13 particles with the Coulomb repulsion 1/r in a periodic 2D cell

13 identical classical particles lie in a periodic cell of area 13, which is a 1 : 3 rectangle. They and their images interact by v(r) = 1/r, in a uniform neutralizing background. Enclose e₀, the least value of the energy per particle e.

Bounds, including those on the frustration, are rounded outwards (lower ones down, upper ones up). Gaps come from the printed bounds.

The edges are 2.082, 6.245, and the wave exp(2πik·x) with indices (n₁ n₂) has k² = q/39, where q = 9n₁² + n₂². Take Ewald's split v = s + w with s = erfc(√π r)/r, and let a hat denote the Fourier transform. Then e = b + ½ Σ s(r) + ½ Σ m ŵ(k). The first sum is over a particle's partners and images, averaged over particles, and the second over k ≠ 0, with m = |Σ exp(2πik·x)|²/169. The constant is b = [−ŝ(0) − w(0)]/2 = −2. Both sums are nonnegative, and a particle's own images give 8.69×10⁻⁸, so e₀ ≥ −2.0000.

A Bravais lattice fits if its reciprocal basis has integer indices with determinant ±13. The best found are:
basis | q | first three r (partners) | ½ Σ s | ½ Σ m ŵ | e, at most
(2 −1) (1 6) | 37, 45 | 0.974 (2), 1.074 (2), 1.22 (2) | 0.0235 | 0.0235 | −1.9530
(1 5) (2 −3) | 34, 45 | 0.934 (2), 1.074 (2), 1.368 (2) | 0.02782 | 0.02782 | −1.9443
(1 4) (2 −5) | 25, 61 | 0.801 (2), 1.251 (2), 1.45 (2) | 0.057601 | 0.057601 | −1.8847
(1 3) (2 −7) | 18, 85 | 0.679 (2), 1.359 (2), 1.476 (2) | 0.1311 | 0.1311 | −1.737
None of 304 numerical descents beats the first.

Following Delsarte and Yudin, move a function g(x) = Σ g_k cos(2πk·x)/13 from the first sum to the second. Both stay nonnegative if g lies below s summed over images and g_k ≥ −ŵ(k), and the bound rises by [g₀ − g(0)]/2. Linear programs find g, and Taylor bounds on boxes prove the inequality. Gaps are relative to the 0.0470 between b and the upper bound. Unused waves have g_k = 0, so their ½ Σ m ŵ is dropped, which is listed for the best trial on the same scale. The relaxed (dual) optimum can give an unused wave an impossible m ≤ −0.002, and the first with k² < 5.5 is named.
q up to | waves | lower bound | gap | dropped | violated | seconds
13 | 16 | −1.9920 | 83% | 50% | m(0 4) = −0.42 | 0.1
25 | 28 | −1.9809 | 59% | 50% | m(1 5) = −0.20 | 0.2
40 | 44 | −1.9776 | 52% | 18% | m(2 5) = −0.14 | 0.3
85 | 92 | −1.9590 | 13% | under 0.1% | m(3 4) = −0.045 | 0.3
130 | 136 | −1.9586 | 12% | under 0.1% | m(0 12) = −0.069 | 0.6
196 | 204 | −1.9585 | 12% | under 0.1% | m(3 11) = −0.025 | 0.4
So −1.9585 ≤ e₀ ≤ −1.9530.

Some waves of the best certificate, with m averaged over those related by symmetry (uncertified; 0 means zero within the solvers' tolerance):
indices | number | q | k | ŵ | ŵ + g_k | m, relaxed | m, trial
(0 1) | 2 | 1 | 0.160 | 4.30 | 4.30 | 0 | 0
(0 2) | 2 | 4 | 0.320 | 1.32 | 1.31 | 0 | 0
(0 3) | 2 | 9 | 0.480 | 0.476 | 0.450 | 0 | 0
(1 2) | 4 | 13 | 0.577 | 0.256 | 0.222 | 0 | 0
(0 4) | 2 | 16 | 0.641 | 0.169 | 0.137 | 0 | 0
(1 3) | 4 | 18 | 0.679 | 0.130 | 0.0944 | 0 | 0
(0 5) | 2 | 25 | 0.801 | 0.0559 | 0.0279 | 0 | 0
(1 4) | 4 | 25 | 0.801 | 0.0559 | 0.0257 | 0 | 0
(1 5) | 4 | 34 | 0.934 | 0.0206 | 0.0022 | 0 | 0
(0 6) | 2 | 36 | 0.961 | 0.0167 | 0 | 0.39 | 0
(2 0) | 2 | 36 | 0.961 | 0.0167 | 0.00020 | 0 | 0
(2 1) | 4 | 37 | 0.974 | 0.0150 | 0.00014 | 0 | 0.50
(2 2) | 4 | 40 | 1.013 | 0.0110 | 2.8×10⁻⁵ | 0 | 0
(1 6) | 4 | 45 | 1.074 | 0.00660 | 0 | 0.038 | 0.50
(2 3) | 4 | 45 | 1.074 | 0.00660 | 0 | 0.72 | 0
(0 7) | 2 | 49 | 1.121 | 0.00442 | 0 | 0.60 | 0
(2 4) | 4 | 52 | 1.155 | 0.00329 | 0 | 0.28 | 0
(1 7) | 4 | 58 | 1.219 | 0.00183 | 0.0024 | 0 | 0.50
(2 5) | 4 | 61 | 1.251 | 0.00137 | 1.5×10⁻⁶ | 0 | 0
(0 8) | 2 | 64 | 1.281 | 0.00103 | 0.0047 | 0 | 0
Over all waves, and from unrounded values, the trial's ½ Σ (ŵ + g_k) m is 46% of the gap, with 43% from (1 7), and its pairs' s − g is the rest.

The infinite triangular crystal has e = −1.96052. This cell provably frustrates it, by between 0.0020 and 0.0076 per particle.